A particle in a convex heptagon

The vertices are A(0, 0), B(7, 0), C(9, 5), D(9, 8), E(3, 9), F(1, 7) and G(0, 4). Bound the lowest eigenvalue λ of the continuum −∇² with hard walls.

Bounds are rounded outwards (lower ones down, upper ones up), and mean energies are rounded up. Gaps and errors come from the printed bounds.

Each side has a linear function d that vanishes on it, and a point's distance from it is d/|∇d|.

side | function | length | value at (4, 4) | length/distance
AB | d₁ = y | 7 | 4 | 7/4
BC | d₂ = 2y + 35 − 5x | √29 | 23 | 29/23
CD | d₃ = 9 − x | 3 | 5 | 3/5
DE | d₄ = 57 − x − 6y | √37 | 29 | 37/29
EF | d₅ = x + 6 − y | 2√2 | 6 | 2/3
FG | d₆ = 3x + 4 − y | √10 | 12 | 5/6
GA | d₇ = x | 4 | 4 | 1

The area is S = 67.5, the perimeter P = 31.459, and the last column adds up to Q = 7.3867. As 19d₂ + d₄ + 32d₆ = 850, the inradius is R ≤ 850/(19√29 + √37 + 32√10) ≤ 4.056. With j = 2.4048255… the first zero of J₀, the classical inequalities for convex regions give:

name | inequality | bound
Hersch | λ ≥ (π/2R)² | 0.1499
Makai | λ ≥ (πP/4S)² | 0.1339
Faber–Krahn | λ ≥ πj²/S | 0.2691
Pólya–Szegő | λ ≤ j²Q/2S | 0.3165
Pólya | λ ≤ (πP/2S)² | 0.5360

Next, |∇ψ|² = (1/10)(∂xψ + 3∂yψ)² + (1/10)(3∂xψ − ∂yψ)². The longest chords in these directions are 3×(1, 3) (between E and A) and (44/17)×(3, −1) (between F and (149/17, 75/17)). On a chord t×v, the squared derivative along v costs at least π²/t², so λ ≥ π²(1/90 + 289/19360) ≥ 0.2569.

Barta's bound is the infimum of −∇²φ/φ for a positive φ. With φ = d₁^0.8 d₂^0.5 d₃^0.5 d₄^0.9 d₅^0.2 d₆^0.4 d₇^0.6 that ratio is

0.16/d₁² + 7.25/d₂² + 0.25/d₃² + 3.33/d₄² + 0.32/d₅² + 2.4/d₆² + 0.24/d₇² − 1.6/(d₁d₂) + 8.64/(d₁d₄) + 0.32/(d₁d₅) + 0.64/(d₁d₆) − 2.5/(d₂d₃) + 6.3/(d₂d₄) + 1.4/(d₂d₅) + 6.8/(d₂d₆) + 3/(d₂d₇) − 0.9/(d₃d₄) + 0.2/(d₃d₅) + 1.2/(d₃d₆) + 0.6/(d₃d₇) − 1.8/(d₄d₅) − 2.16/(d₄d₆) + 1.08/(d₄d₇) − 0.64/(d₅d₆) − 0.24/(d₅d₇) − 1.44/(d₆d₇).

Exact Bernstein coefficients on 10 triangles show it to be at least 0.207. At (4.3, 4.7), where d = (4.7, 22.9, 4.7, 24.5, 5.6, 12.2, 4.3), it is 0.2080. This bound is below Faber–Krahn's.

Crouzeix–Raviart elements prove λ₂ ≥ 0.653, so Temple's bound is mean − variance/(0.653 − mean). The trial states are d₁d₂d₃d₄d₅d₆d₇ times a polynomial. The mean energy and variance below belong to the polynomial that is best for Temple, and Rayleigh's upper bound has its own.

degree | terms | mean | variance | Temple | Rayleigh | gap/Rayleigh | time
0 | 1 | 0.3365 | 0.06557 | 0.1293 | 0.3365 | 62% | 8 ms
1 | 3 | 0.3244 | 0.060463 | 0.1403 | 0.3210 | 56% | 10 ms
2 | 6 | 0.3150 | 0.04973 | 0.1678 | 0.2995 | 44% | 10 ms
4 | 15 | 0.3269 | 0.04272 | 0.1958 | 0.2906 | 33% | 20 ms
6 | 28 | 0.32551 | 0.038225 | 0.2087 | 0.2874 | 27% | 40 ms
8 | 45 | 0.3211 | 0.03406 | 0.2184 | 0.28621 | 24% | 60 ms

Lehmann–Goerisch with 881 quintic finite-element functions gives 0.2853384 ≤ λ ≤ 0.2853388. Measured from the latter, Temple's error at degree 8 is about 77 times Rayleigh's. At G, with 161.6°, ψ grows as r^1.11, but these polynomials as r².